26 free fermions in a polyomino of 16 squares

· · A B C ·
D E F G H ·
I · · J K ·
L · M N O P

A to P are unit squares. Spinless fermions fill the lowest 26 levels λₙ of the continuum −∇² in their union, which has hard walls. Bound each level and the total energy. Do these levels obey Pólya's conjecture?

Bounds are rounded outwards (lower ones down, upper ones up), and the levels' ratios to Pólya's bound are rounded down. Gaps and percentages come from the printed bounds.

With area 16, the Li–Yau bound on the sum is 2π×26²/16 ≥ 265.4. Cutting the region into rectangles, and freeing each side that isn't entirely wall, lowers every level. A rectangle's levels are π² times the sum of (half-waves/length)² along x and y:

piece | size | hard on | levels/π²
AF | 1×2 | bottom, top | 0 + (1/2)² = 1/4; 0 + 1 = 1; 1 + (1/2)² = 5/4; 1 + 1 = 2; 0 + (3/2)² = 9/4; too high: 1 + (3/2)² = 13/4
BCGHJK | 2×3 | right, top | (1/4)² + (1/6)² = 13/144; (1/4)² + (1/2)² = 5/16; (3/4)² + (1/6)² = 85/144; (1/4)² + (5/6)² = 109/144; (3/4)² + (1/2)² = 13/16; (3/4)² + (5/6)² = 181/144; (1/4)² + (7/6)² = 205/144; (5/4)² + (1/6)² = 229/144; (5/4)² + (1/2)² = 29/16; (3/4)² + (7/6)² = 277/144; (5/4)² + (5/6)² = 325/144; too high: (1/4)² + (3/2)² = 37/16
D | 1×1 | left, top | (1/2)² + (1/2)² = 1/2; too high: (1/2)² + (3/2)² = 5/2
E | 1×1 | bottom, top | 0 + 1 = 1; 1 + 1 = 2; too high: 0 + 2² = 4
IL | 1×2 | left, right, bottom | 1 + (1/4)² = 17/16; 1 + (3/4)² = 25/16; too high: 1 + (5/4)² = 41/16
MNOP | 4×1 | left, right, bottom | (1/4)² + (1/2)² = 5/16; (1/2)² + (1/2)² = 1/2; (3/4)² + (1/2)² = 13/16; 1 + (1/2)² = 5/4; (5/4)² + (1/2)² = 29/16; too high: (1/4)² + (3/2)² = 37/16

Hard partitions raise every level:

piece | size | levels/π²
ABCFGH | 3×2 | (1/3)² + (1/2)² = 13/36; (2/3)² + (1/2)² = 25/36; (1/3)² + 1 = 10/9; 1 + (1/2)² = 5/4; (2/3)² + 1 = 13/9; 1 + 1 = 2; (4/3)² + (1/2)² = 73/36; (1/3)² + (3/2)² = 85/36; (2/3)² + (3/2)² = 97/36; (4/3)² + 1 = 25/9; (5/3)² + (1/2)² = 109/36; 1 + (3/2)² = 13/4; too high: (5/3)² + 1 = 34/9
DIL | 1×3 | 1 + (1/3)² = 10/9; 1 + (2/3)² = 13/9; 1 + 1 = 2; 1 + (4/3)² = 25/9; too high: 1 + (5/3)² = 34/9
E, M, P | 1×1 | 1 + 1 = 2; too high: 1 + 2² = 5
JKNO | 2×2 | (1/2)² + (1/2)² = 1/2; (1/2)² + 1 = 5/4; 1 + (1/2)² = 5/4; 1 + 1 = 2; (1/2)² + (3/2)² = 5/2; (3/2)² + (1/2)² = 5/2; 1 + (3/2)² = 13/4; (3/2)² + 1 = 13/4; too high: (1/2)² + 2² = 17/4

Crouzeix–Raviart levels μₙ on triangles of diameter at most h give 1/λₙ ≤ 1/μₙ + (0.1893h)² (Liu). This proves λ₂₉ ≥ 31.3, which lets the Lehmann–Goerisch method turn 28 piecewise polynomial Ritz functions into lower bounds. Level by level, there are four lower bounds and two upper ones:

n | ≥ cut | ≥ enclosing 6×4 box | ≥ Liu | ≥ Lehmann | ≤ Ritz | ≤ partitioned
1 | 0.89 | 0.89 | 2.48 | 2.49342 | 2.49344 | 3.57
2 | 2.46 | 1.71 | 4.01 | 4.02562 | 4.02563 | 4.94
3 | 3.08 | 2.74 | 5.99 | 6.02095 | 6.02097 | 6.86
4 | 3.08 | 3.08 | 7.46 | 7.49765 | 7.49767 | 10.97
5 | 4.93 | 3.56 | 9.09 | 9.17810 | 9.17814 | 10.97
6 | 4.93 | 4.93 | 9.28 | 9.37151 | 9.37155 | 12.34
7 | 5.82 | 5.00 | 10.46 | 10.54506 | 10.54509 | 12.34
8 | 7.47 | 5.82 | 10.66 | 10.72429 | 10.72431 | 12.34
9 | 8.01 | 6.64 | 11.90 | 11.96519 | 11.96521 | 14.26
10 | 8.01 | 6.85 | 12.41 | 12.49056 | 12.49058 | 14.26
11 | 9.86 | 7.47 | 13.87 | 13.96284 | 13.96286 | 19.74
12 | 9.86 | 8.01 | 14.15 | 14.23767 | 14.23770 | 19.74
13 | 10.48 | 9.32 | 14.75 | 14.84348 | 14.84350 | 19.74
14 | 12.33 | 9.93 | 16.78 | 16.88865 | 16.88867 | 19.74
15 | 12.33 | 10.14 | 17.35 | 17.47933 | 17.47936 | 19.74
16 | 12.40 | 10.48 | 17.82 | 17.97362 | 17.97366 | 19.74
17 | 14.05 | 10.96 | 19.42 | 19.59191 | 19.59195 | 20.02
18 | 15.42 | 12.33 | 19.60 | 19.73920 | 19.73921 | 23.31
19 | 15.69 | 12.33 | 21.83 | 22.09589 | 22.09602 | 24.68
20 | 17.88 | 12.40 | 22.38 | 22.61107 | 22.61119 | 24.68
21 | 17.88 | 14.05 | 23.34 | 23.57850 | 23.57868 | 26.60
22 | 18.98 | 14.25 | 24.33 | 24.57323 | 24.57346 | 27.42
23 | 19.73 | 15.42 | 24.51 | 24.79222 | 24.79244 | 27.42
24 | 19.73 | 15.69 | 26.46 | 26.77011 | 26.77056 | 29.89
25 | 22.20 | 15.90 | 26.59 | 26.88047 | 26.88111 | 32.08
26 | 22.27 | 16.51 | 28.16 | 28.47872 | 28.48014 | 32.08

Below, bracketing sums the cut and partitioned columns, and the finer Liu row and the last row sum theirs. The other rows are separate runs. Rows with a polynomial degree use Lehmann–Goerisch and Ritz, on meshes that are plain or graded towards the re-entrant corners. Liu's totals are compared with the last upper bound.

method | size | total ≥ | total ≤ | gap/upper | time
bracketing | 6 and 6 pieces | 299 | 490 | 39% | –
Liu, h = 0.35 | 716 edges | 371.0 | – | 11% | 0.1 s
Liu, h = 0.088 | 12080 edges | 415.0 | – | 0.91% | 2.9 s
degree 2 | 205 functions | no bound, as Ritz value 28 is 32.84 | 436.3 | – | 10 ms
degree 3 | 499 functions | 411.0 | 420.0 | 2.1% | 60 ms
degree 3, graded | 1009 functions | 415.0 | 419.4 | 1.0% | 0.1 s
degree 5, graded | 4371 functions | 418.8092 | 418.8131 | 0.00093% | 0.6 s

Pólya's λₙ ≥ 4πn/16 holds for all 26: in order, the levels are at least 3.17, 2.56, 2.55, 2.38, 2.33, 1.98, 1.91, 1.70, 1.69, 1.59, 1.61, 1.51, 1.45, 1.53, 1.48, 1.43, 1.46, 1.39, 1.48, 1.43, 1.42, 1.42, 1.37, 1.42, 1.36, 1.39 times as high. Summed, it would give 275.6, or 66% of the last upper bound.